3-state Potts model on the star lattice, with J₁, J₂, J₃ and J₅

The infinite star lattice has sites (0,−5), (−5,0), (5,0), (3,1), (1,3), (0,5), repeated with periods (4,4) and (−4,8), with metric R² = x² + xy + y². Each site has one of 3 colours s, and H = Σ J δ(sᵢ, sⱼ), counting each pair once, with couplings labelled by symmetry class.

class | R² | example | pairs per site
1 | 3 | (5,0) to (3,1) | 1
2 | 4 | (3,1) to (1,3) | 1/2
3 | 13 | (5,0) to (1,3) | 2
5 | 27 | (7,0) to (1,3) | 1

Bound the ground-state energy per site, E₀, for (J₁, J₂, J₃, J₅) = (−4, 1, −1, 1), (3, 3, −2, −1), (−5, −3, 1, 1) and (3, 1, 1, −1).

With spatial averages P = ⟨δ(sᵢ, sⱼ)⟩, the energy per site is E = J₁P₁ + (1/2)J₂P₂ + 2J₃P₃ + J₅P₅. An inequality that holds in every state of a small cluster can be averaged over all the cluster's symmetry images. That makes it a linear constraint on these moments in any configuration, periodic or not. Below, a, b, c, … are the values on a cluster's sites, in order, and brackets give the classes of their pairs. Each step adds a constraint that the last optimum violates, and minimizes E again. The steps were picked from a wider search, with the final certificate known.

For (−4, 1, −1, 1), E = −4P₁ + (1/2)P₂ − 2P₃ + P₅. Term by term, E ≥ −6 at the moments (P₁, P₂, P₃, P₅) = (1, 0, 1, 0).
On the triangle a (4,−1), b (7,0), c (1,3) [ab, ac in class 3; bc in 5], weights −1, 1, 1 give ⟨Σ N²⟩ = 3 − 4P₃ + 2P₅ ≥ 1, or L₁ = 1 − 2P₃ + P₅ ≥ 0. Here N is the total weight of the sites of one colour, and 3 integers with a given sum have the least Σ N² when as equal as possible. It was −1 at the last optimum; now linear programming gives E ≥ −5 at (1, 0, 1, 1).
On the triangle a (5,0), b (3,1), c (1,3) [ab in 1; bc in 2; ac in 3], weights −1, 1, 1 give ⟨Σ N²⟩ = 3 − 2P₁ + 2P₂ − 2P₃ ≥ 1, or L₂ = 1 − P₁ + P₂ − P₃ ≥ 0. It was −1; now E ≥ −19/4 at (1, 1/2, 1/2, 0).
On a (4,−3), b (7,0), c (3,1), d (1,3) [cd in 2; ac, bc in 3; ab, ad, bd in 5], weights 1, 1, −1, 1 give ⟨Σ N²⟩ = 4 − 2P₂ − 4P₃ + 6P₅ ≥ 1+1, or L₃ = 1 − P₂ − 2P₃ + 3P₅ ≥ 0. It was −1/2; now E ≥ −14/3 at (1, 2/3, 2/3, 1/3).
The certificate is E + 14/3 = (1/2)L₁ + (2/3)L₂ + (1/6)L₃ + (10/3)(1 − P₁), in which no term is negative. From above, a search of periodic cells suggests colour 1 where x − y ≡ 1, 3, 6 mod 8; otherwise colour 2 (12-site cell). Per cell 12 of 12, 4 of 6, 16 of 24 and 4 of 12 pairs are alike, which matches the optimum, so E₀ = −14/3.
Relative to the ordering energy (a uniformly random configuration’s energy minus this one’s), −3/2 + 14/3 = 19/6, the gap went 42%, 11%, 2.6%, 0, and dropping one constraint reopens it to 5.3% (L₁), 11% (L₂) or 2.6% (L₃). For general couplings the multipliers are (−J₂ − 4J₃ − 2J₅)/2 on L₁, (2J₂ + 2J₃ + 2J₅)/3 on L₂, (J₂ + 4J₃ + 4J₅)/6 on L₃ and (−3J₁ − 2J₂ − 2J₃ − 2J₅)/3 on (1 − P₁). Varying J₅ alone, the proof holds for 3/4 ≤ J₅ ≤ 3/2. Above 3/2 the structure is beaten by colour 1 where x ≡ 0, 1, 11 mod 12; colour 2 for 3, 4, 5; otherwise colour 3 (18-site cell), with moments (1, 1/3, 1/3, 0).

For (3, 3, −2, −1), E = 3P₁ + (3/2)P₂ − 4P₃ − P₅. With L₁ to L₃, E ≥ −5 at (0, 0, 1, 1).
On (4,−1), (5,0), (1,3) [ab in 1; ac, bc in 3], weights 1, 1, −1 give ⟨Σ N²⟩ = 3 + 2P₁ − 4P₃ ≥ 1, or L₄ = 1 + P₁ − 2P₃ ≥ 0. It was −1; now E ≥ −3 at (0, 0, 1/2, 1).
On (7,0), (3,1), (1,3) [bc in 2; ab in 3; ac in 5], weights −1, 1, 1 give ⟨Σ N²⟩ = 3 + 2P₂ − 2P₃ − 2P₅ ≥ 1, or L₅ = 1 + P₂ − P₃ − P₅ ≥ 0. It was −1/2; now E ≥ −5/2 at (0, 0, 1/2, 1/2).
On a (4,−3), b (5,0), c (7,0), d (3,1), e (1,3), with [ab] for δ(a, b), add these lines, whose means follow the arrows:
  2[bd] → 2P₁
  2([bc] + [de]) → 4P₂
  −2([ab] + [ad]) → −4P₃
  −([ac] + [ae] + [ce]) → −3P₅
Over 3⁵ states the least sum is −3, so L₆ = 3 + 2P₁ + 4P₂ − 4P₃ − 3P₅ ≥ 0. It was −1/2; now E ≥ −7/3 at (0, 0, 1/2, 1/3).
The certificate is E + 7/3 = (4/3)L₄ + (1/3)L₆ + P₁ + (1/6)P₂. Take colour 1 where 5x + y ≡ 4, 5, 11, 19 mod 24; colour 2 for 7, 16, 20, 23; otherwise colour 3 (12-site cell). Per cell 0 of 12, 0 of 6, 12 of 24 and 4 of 12 pairs are alike, which matches the optimum, so E₀ = −7/3.
Relative to the ordering energy, −1/6 + 7/3 = 13/6, the gap went 123%, 31%, 7.7%, 0, and dropping one constraint reopens it to 54% (L₄) or 7.7% (L₆). For general couplings the multipliers are (2J₅ − 3J₃)/3 on L₄, −J₅/3 on L₆, J₁ + J₃ on P₁ and (3J₂ + 8J₅)/6 on P₂. Varying J₂ alone, the proof holds for J₂ ≥ 8/3.

For (−5, −3, 1, 1), E = −5P₁ − (3/2)P₂ + 2P₃ + P₅. With L₁ to L₆, E ≥ −13/2 at (1, 1, 0, 0).
On the sites of L₂, weights 1, −1, 1 give ⟨Σ N²⟩ = 3 − 2P₁ − 2P₂ + 2P₃ ≥ 1, or L₇ = 1 − P₁ − P₂ + P₃ ≥ 0. It was −1; now E ≥ −5 at (1, 0, 0, 0).
On the sites of L₃, unit weights give ⟨Σ N²⟩ = 4 + 2P₂ + 4P₃ + 6P₅ ≥ 4+1+1, or L₈ = −1 + P₂ + 2P₃ + 3P₅ ≥ 0. It was −1; now E ≥ −29/6 at (1, 1/3, 1/3, 0).
The certificate is E + 29/6 = (5/3)L₇ + (1/6)L₈ + (10/3)(1 − P₁) + (1/2)P₅. Take colour 1 where x ≡ 0, 1, 11 mod 12; colour 2 for 3, 4, 5; otherwise colour 3 (18-site cell). Per cell 18 of 18, 3 of 9, 12 of 36 and 0 of 18 pairs are alike, which matches the optimum, so E₀ = −29/6.
Relative to the ordering energy, −7/6 + 29/6 = 11/3, the gap went 45%, 4.5%, 0, and dropping one constraint reopens it to 45% (L₇) or 4.5% (L₈). The simpler choice of colour 1 where x − y ≡ 1, 3, 6 mod 8; otherwise colour 2 (12-site cell) has moments (1, 2/3, 2/3, 1/3), so the certificate's nonzero terms are L₈ = 2 and P₅ = 1/3, and it lies (1/6)·2 + (1/2)·(1/3) = 1/2 above the lower bound.

For (3, 1, 1, −1), E = 3P₁ + (1/2)P₂ + 2P₃ − P₅. With L₁ to L₈, E ≥ −1 at (0, 0, 0, 1).
On a (4,−1), b (5,0), c (3,1), d (1,3) [ab, ac, bc in 1; cd in 2; ad, bd in 3], unit weights give ⟨Σ N²⟩ = 4 + 6P₁ + 2P₂ + 4P₃ ≥ 4+1+1, or L₉ = −1 + 3P₁ + P₂ + 2P₃ ≥ 0. It was −1; now E ≥ −1/2 at (0, 1, 0, 1).
On the sites of L₅, weights 1, 1, −1 give ⟨Σ N²⟩ = 3 − 2P₂ + 2P₃ − 2P₅ ≥ 1, or L₁₀ = 1 − P₂ + P₃ − P₅ ≥ 0. It was −1; now E ≥ −1/6 at (0, 1/3, 1/3, 1).
The certificate is E + 1/6 = (5/6)L₉ + (1/3)L₁₀ + (1/2)P₁ + (2/3)(1 − P₅). Take colour 1 at (4,−3), (7,0), (3,1), (1,3), (−3,4), (0,7); colour 2 at (1,−4), (3,−4), (−3,−1), (4,−1), (0,5), (7,5); otherwise colour 3, with periods (12,0), (0,12) (18-site cell). Per cell 0 of 18, 3 of 9, 12 of 36 and 18 of 18 pairs are alike, which matches the optimum, so E₀ = −1/6.
Relative to the ordering energy, 3/2 + 1/6 = 5/3, the gap went 50%, 20%, 0, and dropping one constraint reopens it to 50% (L₉) or 20% (L₁₀). As P₃ = 1/3 + (1/3)L₉ + (1/3)L₁₀ − P₁ − (1/3)(1 − P₅), any configuration within ε of E₀ has 1/3 − 2ε ≤ P₃ ≤ 1/3 + ε.

The searches whose results were kept took 0.2 s.